Stability against breakup of ⁹Be K⁻ π⁻ μ⁻

Four point charges move in continuous three-dimensional space, with H = Σ pᵢ²/2mᵢ + Σᵢ<ⱼ qᵢqⱼ/rᵢⱼ and ħ = 1. Particles 1 to 4 are ⁹Be, K⁻, π⁻, μ⁻, with charges +4, −1, −1, −1 and masses 79.43, 4.672, 1.321, 1 in muon masses, so that energies are in muonic hartree. Only Coulomb forces act, and nothing decays. E is the bottom of the spectrum, at zero total momentum. Labels such as 12 name groups of particles. Is there a bound state, and by how much?

All bounds are rounded outwards (lower ones down, upper ones up). Percentages come from the printed numbers and, except the first trial function's, are rounded down.

By the HVZ theorem the continuum starts at the lowest breakup into two fragments. A trial energy proves binding only against lower bounds on those. A fragment with no attraction counts as 0, and a pair with attraction −g/r and ν = 1/mᵢ + 1/mⱼ has −g²/(2ν). Triples are bounded below by a verified local energy (Barta) or by their pairs. Upper bounds come from Gaussians or from their own breakups. Rounded outwards:
12 (⁹Be K⁻): g = 4, ν = 1/79.43 + 1/4.672, energy [−35.300, −35.299]
13 (⁹Be π⁻): g = 4, ν = 1/79.43 + 1/1.321, energy [−10.396, −10.395]
14 (⁹Be μ⁻): g = 4, ν = 1/79.43 + 1, energy [−7.901, −7.900]
123 (⁹Be K⁻ π⁻): [−41.500, −41.422], at least 17% below its pair 12
124 (⁹Be K⁻ μ⁻): [−39.945, −39.875], at least 12% below its pair 12
134 (⁹Be π⁻ μ⁻): [−15.701, −15.675], at least 50% below its pair 13

The breakups are:
fragments | their charges | energy
123 + 4 | +2, −1 | [−41.500, −41.422]
124 + 3 | +2, −1 | [−39.945, −39.875]
12 + 34 | +3, −2 | [−35.300, −35.299]
134 + 2 | +2, −1 | [−15.701, −15.675]
13 + 24 | +3, −2 | [−10.396, −10.395]
14 + 23 | +3, −2 | [−7.901, −7.900]
234 + 1 | −3, +4 | 0
The lowest is 123 + 4. If the lowest breakup has oppositely charged fragments, their 1/r tail binds them. Here every breakup is of that type. So the system is bound whatever a trial function gives.

A first trial function is exp(−Σ aᵢⱼrᵢⱼ²), with a₁₂ = 88, a₁₃ = 4.1, a₁₄ = 1.6 and the rest zero. Its kinetic energy is (3/2)Σaν ≈ (3/2)(88 × 0.2266 + 4.1 × 0.7696 + 1.6 × 1.013) ≈ 37.1. Each ⟨1/r⟩ is √(8/(πΩ)), where Ω is the pair's resistance in a network of conductances aᵢⱼ: Ω₁₂ = 0.01136, Ω₁₃ = 0.2439, Ω₁₄ = 0.6250, Ω₂₃ = 0.2553, Ω₂₄ = 0.6364, Ω₃₄ = 0.8689. The potential energy is −4 × 14.97 − 4 × 3.231 − 4 × 2.019 + 3.158 + 2.000 + 1.712 ≈ −74.0. The total, about −36.9, is 11% short of −41.500.

Sums of such Gaussians, with every aᵢⱼ locally optimized as a random search adds terms, under a growing cap on their widths, give in ball arithmetic the upper bounds U. Margins are relative, and rounded down.
Gaussians | U | margin below −41.500 | below −41.422 (no proof) | seconds
1 | −36.9 | −11.1% | −11.0% | 0.04
3 | −41.9 | 0.963% | 1.15% | 0.1
8 | −43.5 | 4.81% | 5.01% | 0.6
20 | −43.917 | 5.82% | 6.02% | 1.8
60 | −44.002 | 6.02% | 6.22% | 4.8
200 | −44.008 | 6.04% | 6.24% | 18

U first passes −41.500 with three Gaussians. The system is bound, by at least 2.50. A separate splitting of H into triples gives E ≥ −44.18, so the binding energy is at most 2.76.

In the last trial state (⟨1/r⟩ is rounded so as to raise the energy, and ⟨r⟩ is uncertified):
pairs | qᵢqⱼ | ⟨1/r⟩ | ⟨r⟩ | ⟨r⟩ of the pair alone
12 | −4 | 17.504 | 0.0860 | 0.0850
13 | −4 | 3.8621 | 0.401 | 0.289
14 | −4 | 2.6050 | 0.599 | 0.380
23 | +1 | 3.5724 | 0.414 | –
24 | +1 | 2.4948 | 0.608 | –
34 | +1 | 1.8008 | 0.760 | –